At which order in the interaction does each density-matrix bound fail? CHSCl with C–Cl at 2.5 Å, (8e, 8o)

The model geometry is planar Cs, with these bond lengths in Å: C–S 1.60; C–Cl 1.73; C–H 1.10. Angles: Cl–C–S 126°, H–C–S 124°. From there C–Cl is set to 2.5 Å, the pieces moving rigidly. H is the Coulomb Hamiltonian of 8 electrons in the 8 active orbitals of a ¹A′ CASSCF/cc-pVDZ solution, with 16 inner orbitals (13 a′, 3 a″) kept full. The orbitals listed are the canonical Hartree–Fock orbitals of this H. This finite model is defined by its integrals in double precision, and its lower bounds say nothing about the continuum.

Orbitals (Cs labels; main atomic weights):
1 (a′): σ(C–S, C–H); C 2s 54%, S 3p 20%
2 (a′): σ(C–S, C–H); C 2p 52%, S 3p 28%
3 (a″): π(C–S); S 3p 60%, C 2p 39%
4 (a′): σ(C–Cl); Cl 3p 64%, C 2p 31%
5 (a′): σ*(C–Cl); C 2p 41%, Cl 3p 32%
6 (a″): π*(C–S); C 2p 60%, S 3p 39%
7 (a′): σ*(C–S); S 3p 39%, C 2p 22%, C 2s 20%
8 (a′): σ*(C–H); H 1s 51%, C 2p 33%

The determinant Φ with occupations |22220000⟩ lies at −895.3598 hartree. E is H's lowest singlet eigenvalue, in millihartree (mEh) from there, and −E will be called the correlation energy. Now let F be Φ's Fock operator and H(λ) = F + λ(H − F), with integrals again in double precision. E(λ) is its lowest singlet eigenvalue minus ⟨Φ|H(λ)|Φ⟩. How do the lower bounds on E(λ)/λ² depend on λ?

Energy bounds are rounded outwards (lower ones down, upper ones up). The gaps and percentages that follow come from the printed numbers.

⟨H⟩ is linear in the one- and two-electron density matrices (the moments), so its minimum under conditions that every state obeys is a lower bound, here certified in interval arithmetic. The minimizing moments are called the optimum. With annihilators a, occupations n = a†a and their total N, ⟨B†B⟩ ≥ 0 for any linear combination B of monomials aa (D), a†a† (Q) or a†a (G). For aaa (T1) or a†aa (T2), the three-electron terms cancel in ⟨B†B + BB†⟩ ≥ 0. The moments are spin-invariant, and obey the sum rules ⟨X(N − 8)⟩ = ⟨XS_z⟩ = 0 for X = 1 or a†a.

The orbital energies are −928, −683, −477, −453, 12, 72, 492, 601 mEh. As λ → 0, E/λ² tends to the MP2 energy. In it, moving electrons i,j → a,b gives −c(x² + y² − xy)/Δ, with the repulsion integrals x = (i,a|j,b) and y = (i,b|j,a), the rise Δ in orbital energies, and c = 1, 2 or 4 orderings of the indices. The largest terms are:
4,4 → 5,5: (4,5|4,5) = 136, so −136²/930 = −19.9
3,3 → 6,6: (3,6|3,6) = 129, so −129²/1098 = −15.2
2,3 → 6,7: (2,6|3,7) = −6 and (2,7|3,6) = −68, so −4×(6² + 68² − 6×68)/1724 = −9.9
3,4 → 5,6: (3,5|4,6) = −7 and (3,6|4,5) = −42, so −4×(7² + 42² − 7×42)/1014 = −6.0
1,3 → 6,7: (1,6|3,7) = −17 and (1,7|3,6) = −60, so −4×(17² + 60² − 17×60)/1969 = −5.8
2,3 → 6,8: (2,6|3,8) = 6 and (2,8|3,6) = 52, so −4×(6² + 52² − 6×52)/1833 = −5.3
2,2 → 8,8: (2,8|2,8) = 102, so −102²/2568 = −4.1
From unrounded integrals, all terms add up to −103.84 (uncertified).

Bounds on E/λ², from above by the numerically exact full-CI state Ψ, with each gap as a share of that correlation energy. Pauli caps each spin orbital at one electron, and – was not solved.
λ | weight of Φ | upper | D+Pauli | DQ | DG | DQG | DQG+T1 | DQG+T1+T2
1/32 | 0.99993 | −104.22 | −48489 (46426%) | −537 (415%) | −119.01 (14%) | −114.10 (9.5%) | −106.72 (2.4%) | –
1/16 | 0.99971 | −104.63 | −24621 (23431%) | −539 (415%) | −119.60 (14%) | −114.64 (9.6%) | −107.14 (2.4%) | –
1/8 | 0.9988 | −105.5104 | −12705 (11941%) | −543 (415%) | −120.88 (15%) | −115.82 (9.8%) | −108.06 (2.4%) | −105.5135 (0.0029%)
1/4 | 0.9950 | −107.5539 | −6815 (6236%) | −553 (414%) | −123.82 (15%) | −118.57 (10%) | −110.24 (2.5%) | −107.5715 (0.016%)
1/2 | 0.9770 | −112.9583 | −3937 (3385%) | −584 (417%) | −131.55 (16%) | −125.87 (11%) | −116.19 (2.9%) | −113.0661 (0.095%)
1 | 0.858 | −131.895 | −2434 (1745%) | −715 (442%) | −158.0 (20%) | −150.75 (14%) | −138.05 (4.7%) | −132.696 (0.61%)
2 | 0.070 | −241.355 | −1591 (559%) | −1194 (395%) | −273.4 (13%) | −259.74 (7.6%) | −247.94 (2.7%) | −243.086 (0.72%)
−1/2 | 0.9827 | −100.5286 | −5986 (5855%) | −530 (427%) | −113.59 (13%) | −109.59 (9.0%) | −103.57 (3.0%) | −100.6021 (0.073%)
−1 | 0.918 | −103.411 | −3435 (3222%) | −604 (484%) | −117.55 (14%) | −113.92 (10%) | −109.01 (5.4%) | −103.980 (0.55%)
seconds at λ = 1 | – | – | 0.1 | 0.1 | 0.2 | 0.2 | 0.5 | 3.9

If a gap in E goes as λᵖ, then doubling λ multiplies the gap in E/λ² by 2ᵖ⁻².
conditions | λ | p
D+Pauli | 1/32 to 1/16 | 2 + log₂(24516.37/48384.78) = 1.0
DQ | 1/32 to 1/16 | 2 + log₂(434.37/432.78) = 2.0
DG | 1/32 to 1/16 | 2 + log₂(14.97/14.79) = 2.0
DQG | 1/32 to 1/16 | 2 + log₂(10.01/9.88) = 2.0
DQG+T1 | 1/32 to 1/16 | 2 + log₂(2.51/2.50) = 2.0
DQG+T1+T2 | 1/8 to 1/4 | 2 + log₂(0.0176/0.0031) = 4.5
To judge by these couplings: D+Pauli fails already at first order; DQ, DG, DQG and DQG+T1 get the second-order (MP2) term wrong; DQG+T1+T2 has an error that falls much faster than λ².

An eigenvalue is the least value of a condition's mean square over B with coefficients of norm 1. These are uncertified, like the moments below (– if above −10⁻⁵).
λ | 1/8 | 1/4 | 1/2 | 1 | 2 | −1/2 | −1
G at the DQ optimum | −0.048 | −0.18 | −0.60 | −1.9 | −3.0 | −0.46 | −1.5
T1 at the DQG optimum | −0.00010 | −0.00042 | −0.0019 | −0.012 | −0.097 | −0.0018 | −0.0047
T2 at the DQG optimum | −0.00017 | −0.00071 | −0.0032 | −0.018 | −0.14 | −0.0027 | −0.0068

At λ = 1/4, the DQ optimum violates G, for example on orbital 5 [σ*(C–Cl)]. For B = a†₅↑a₅↓, B†B = (1−n₅↑)n₅↓ = n₅↓ − n₅↑n₅↓ has the rounded mean 0.000 in Ψ, but −0.004 in that optimum.

At λ = 1/4, the DQG optimum violates T1, for example on orbitals 1 [σ(C–S, C–H)], 3 [π(C–S)], 4 [σ(C–Cl)], 5 [σ*(C–Cl)] and 6 [π*(C–S)]. Take B₁ = a₆↑a₄↑a₁↑ and B₂ = a₅↑a₄↑a₃↑ (braces are anticommutators).
rounded mean of | Ψ | DQG
{B₁†, B₁} = n₁↑n₄↑n₆↑ + (1−n₁↑)(1−n₄↑)(1−n₆↑) = 1 − n₁↑ − n₄↑ − n₆↑ + n₁↑n₄↑ + n₁↑n₆↑ + n₄↑n₆↑ | 0.00154 | 0.00156
{B₂†, B₂} = n₃↑n₄↑n₅↑ + (1−n₃↑)(1−n₄↑)(1−n₅↑) | 0.00021 | 0.00000
{B₁†, B₂} = [n₄↑ + (1−n₄↑)]a†₁↑a†₆↑a₅↑a₃↑ = a†₁↑a†₆↑a₅↑a₃↑ | 0.00040 | 0.00038
In the last column B₂ has a mean square of about zero, which by Cauchy–Schwarz leaves no room for such a cross term. For B = B₁ − 3B₂, ⟨B†B + BB†⟩ = 0.00156 + 9×0.00000 − 6×0.00038 = −0.00072, against 0.00103 in Ψ.

At λ = 1/4, the DQG optimum violates T2, for example on orbitals 1 [σ(C–S, C–H)], 3 [π(C–S)], 4 [σ(C–Cl)], 5 [σ*(C–Cl)] and 6 [π*(C–S)]. Take B₁ = a†₃↑a₄↑a₁↑ and B₂ = a†₆↑a₅↑a₄↑.
rounded mean of | Ψ | DQG
{B₁†, B₁} = n₁↑(1−n₃↑)n₄↑ + (1−n₁↑)n₃↑(1−n₄↑) = n₃↑ − n₁↑n₃↑ + n₁↑n₄↑ − n₃↑n₄↑ | 0.00157 | 0.00173
{B₂†, B₂} = n₄↑n₅↑(1−n₆↑) + (1−n₄↑)(1−n₅↑)n₆↑ | 0.00024 | −0.00002
{B₁†, B₂} = −[n₄↑ + (1−n₄↑)]a†₁↑a†₆↑a₅↑a₃↑ = −a†₁↑a†₆↑a₅↑a₃↑ | −0.00040 | −0.00038
The last column's −0.00002 for B₂ is already impossible, and the cross term makes it worse. For B = B₁ + 3B₂, ⟨B†B + BB†⟩ = 0.00173 − 9×0.00002 − 6×0.00038 = −0.00073, against 0.00133 in Ψ.

At λ = 2, the DQ optimum violates G, for example on orbitals 3 [π(C–S)] and 6 [π*(C–S)]. For B = a†₃↑a₆↑, B†B = (1−n₃↑)n₆↑ = n₆↑ − n₃↑n₆↑ has the mean 0.395 in Ψ, but −1.000 in that optimum.

At λ = −1, the DG optimum violates Q, for example on orbitals 1 [σ(C–S, C–H)], 3 [π(C–S)] and 6 [π*(C–S)]. Take B₁ = a†₆↑a†₆↓, B₂ = a†₃↑a†₃↓ and B₃ = a†₁↑a†₁↓.
rounded mean of | Ψ | DG
B₁†B₁ = (1−n₆↑)(1−n₆↓) = 1 − n₆↑ − n₆↓ + n₆↑n₆↓ | 0.9527 | 0.9498
B₂†B₂ = (1−n₃↑)(1−n₃↓) = 1 − n₃↑ − n₃↓ + n₃↑n₃↓ | 0.0127 | 0.0137
B₃†B₃ = (1−n₁↑)(1−n₁↓) = 1 − n₁↑ − n₁↓ + n₁↑n₁↓ | 0.0020 | 0.0035
B₁†B₂ = a₆↓a₆↑a†₃↑a†₃↓ = a†₃↑a†₃↓a₆↓a₆↑ | 0.1055 | 0.1171
B₁†B₃ = a₆↓a₆↑a†₁↑a†₁↓ = a†₁↑a†₁↓a₆↓a₆↑ | 0.0194 | 0.0502
B₂†B₃ = a₃↓a₃↑a†₁↑a†₁↓ = a†₁↑a†₁↓a₃↓a₃↑ | 0.0026 | 0.0019
For B = B₁ − 5B₂ − 4B₃, the last column gives ⟨B†B⟩ = 0.9498 + 25×0.0137 + 16×0.0035 − 10×0.1171 − 8×0.0502 + 40×0.0019 = −0.1483, against 0.1960 in Ψ.

The DQ gap is 22 times the DG gap with repulsion (λ = 1), and 35 times it with attraction (λ = −1).